The equation of state of the Hubbard model on the triangular tube

Spin-½ electrons move on an infinite one-dimensional lattice with sites A, B and C in each cell. Each cell's bonds, with the far end's cell offset in brackets, are of two types:
  α (legs): A–A(1), B–B(1), C–C(1), with t = 1
  β (rungs): A–B, A–C, B–C, with t = 0.7
Each site has four bonds.

  H = −Σ_bonds t T_ij + Σ_sites U d_i,

with T_ij = Σ_σ (c†_iσ c_jσ + h.c.), n_i = n_i↑ + n_i↓ and d_i = n_i↑ n_i↓. Here U = 6. Let e(n) be the ground-state energy per site at n electrons per site. What do bounds on it prove about the chemical potential, the charge gap at n = 2/3 and phase separation?

Bounds are rounded outwards (lower ones down, upper ones up), the lines' intercepts down and trial values Φ up; a tiny safety margin can shift even round values. Percentages come from the printed numbers.

Lower bounds come from Anderson's argument. In a symmetry-averaged state equivalent terms have equal means, so one cell of H − μ Σ n_i has the same mean as any cluster operator h with the same total coefficient for each type of term. That mean is at least the lowest level of h over all particle numbers. All sites are equivalent. The coefficients are optimized on the sites A0 B0 A1 B1, and then on A0 B0 C0 A1 B1 C1 A2 B2, there with T_ij and S_i·S_j allowed on further pairs (S_i the spin at i), in 7 s a point. Sites are named by position, so B1 is site B of cell 1. Upper bounds are from matrix-product states of bond dimension up to 56. The gap between the two is given relative to the energy that the upper bound gains over uncorrelated sites, filled at random so as to minimize just the on-site terms.

At n = 2/3, with sites numbered from 1 as listed, the coefficients on four sites, at μ = 0.58, round to
  h = −3(T_13 + T_24)/2 − 2.1(T_12 + T_34)/2 + 18(d_1 + d_2 + d_3 + d_4)/4 − 1.74(n_1 + n_2 + n_3 + n_4)/4.
With 0, 1, 2, … electrons the lowest levels are about 0.00, −2.99, −5.288, −5.292, −4.91, −1.66, 1.97, 7.90, 14.52. The proved minimum gives e ≥ [−5.2917 + 0.58 × 2]/3 ≥ −1.378. A separate certificate, not shown, has less rounded coefficients, and its own minimum over all particle numbers gives −1.377.

The table's other lower bounds, including all those on 8 sites, come from separate certificates that are not shown. Unless stated otherwise, what follows uses the better lower bound in each row. Each certificate holds at every density, as a line of slope μ below e(n).
n | lower bound, 4 sites | lower bound, 8 sites | upper bound | uncorrelated sites | gap | the better bound's line
1/6 | −0.567 | −0.550 | −0.511 | 0 | 7.6% | −0.051 − 2.994n
1/3 | −1.058 | −0.893 | −0.803 | 0 | 11% | −0.594 − 0.899n
2/3 | −1.377 | −1.050 | −0.857 | 0 | 23% | −1.278 + 0.341n
1 | −1.058 | −0.653 | −0.482 | 0 | 35% | −3.653 + 3n
4/3 | 0.623 | 0.941 | 1.080 | 2.000 | 15% | −6.566 + 5.63n
5/3 | 2.942 | 3.169 | 3.259 | 4.000 | 12% | −10.09 + 7.955n
11/6 | 4.433 | 4.549 | 4.577 | 5.000 | 6.6% | −11.401 + 8.7n
Exactly, e(0) = 0 and e(2) = 6.

Since e is convex, its slopes on either side of n lie between those of any chords to a lower and a higher density. The best chords give:
  n = 1/6: μ ≥ (−0.550 − 0)/(1/6) ≥ −3.30 and μ ≤ (−0.803 + 0.550)/(1/6) ≤ −1.51
  n = 1/3: μ ≥ (−0.893 + 0.511)/(1/6) ≥ −2.30 and μ ≤ (−0.857 + 0.893)/(1/3) ≤ 0.11
  n = 2/3: μ ≥ (−1.050 + 0.803)/(1/3) ≥ −0.75 and μ ≤ (−0.482 + 1.050)/(1/3) ≤ 1.71
  n = 1: μ ≥ (−0.653 + 0.857)/(1/3) ≥ 0.61 and μ ≤ (1.080 + 0.653)/(1/3) ≤ 5.20
  n = 4/3: μ ≥ (0.941 + 0.482)/(1/3) ≥ 4.26 and μ ≤ (3.259 − 0.941)/(1/3) ≤ 6.96
  n = 5/3: μ ≥ (3.169 − 1.080)/(1/3) ≥ 6.26 and μ ≤ (4.577 − 3.169)/(1/6) ≤ 8.45
  n = 11/6: μ ≥ (4.549 − 3.259)/(1/6) ≥ 7.74 and μ ≤ (6 − 4.549)/(1/6) ≤ 8.71
The charge gap at n = 2/3, the jump of the slope, is at most 1.71 + 0.75 = 2.46. Chords cannot show that it is positive.

If two densities coexist, e is linear between them. That rules out these pairs, and any that enclose them:
  0 and 1/3: mixed with weights 1/2 and 1/2, they have energy at least −0.447, but e(1/6) ≤ −0.511;
  1/6 and 2/3: mixed with weights 2/3 and 1/3, they have energy at least −0.717, but e(1/3) ≤ −0.803;
  1/3 and 1: mixed with weights 1/2 and 1/2, they have energy at least −0.773, but e(2/3) ≤ −0.857;
  2/3 and 4/3: mixed with weights 1/2 and 1/2, they have energy at least −0.055, but e(1) ≤ −0.482;
  1 and 5/3: mixed with weights 1/2 and 1/2, they have energy at least 1.258, but e(4/3) ≤ 1.080;
  4/3 and 11/6: mixed with weights 1/3 and 2/3, they have energy at least 3.346, but e(5/3) ≤ 3.259;
  5/3 and 2: mixed with weights 1/2 and 1/2, they have energy at least 4.584, but e(11/6) ≤ 4.577.

At a given μ the density minimizes e − μn. A line a + sn and a trial value Φ of e − μn then require a + (s − μ)n ≤ Φ.
  At μ = −0.5 the state with n = 1/3 reaches −0.636, so n ≥ (−0.636 + 0.051)/(−2.994 + 0.5) ≥ 0.23 and n ≤ (−0.636 + 1.278)/(0.341 + 0.5) ≤ 0.77.
  At μ = 1.5 the state with n = 1 reaches −1.982, so n ≥ (−1.982 + 1.278)/(0.341 − 1.5) ≥ 0.60 and n ≤ (−1.982 + 6.566)/(5.63 − 1.5) ≤ 1.11.
  At μ = 4 the state with n = 1 reaches −4.482, so n ≥ (−4.482 + 1.278)/(0.341 − 4) ≥ 0.87 and n ≤ (−4.482 + 6.566)/(5.63 − 4) ≤ 1.28.
  At μ = 6.5 the state with n = 4/3 reaches −7.586, so n ≥ (−7.586 + 6.566)/(5.63 − 6.5) ≥ 1.17 and n ≤ (−7.586 + 10.090)/(7.955 − 6.5) ≤ 1.73.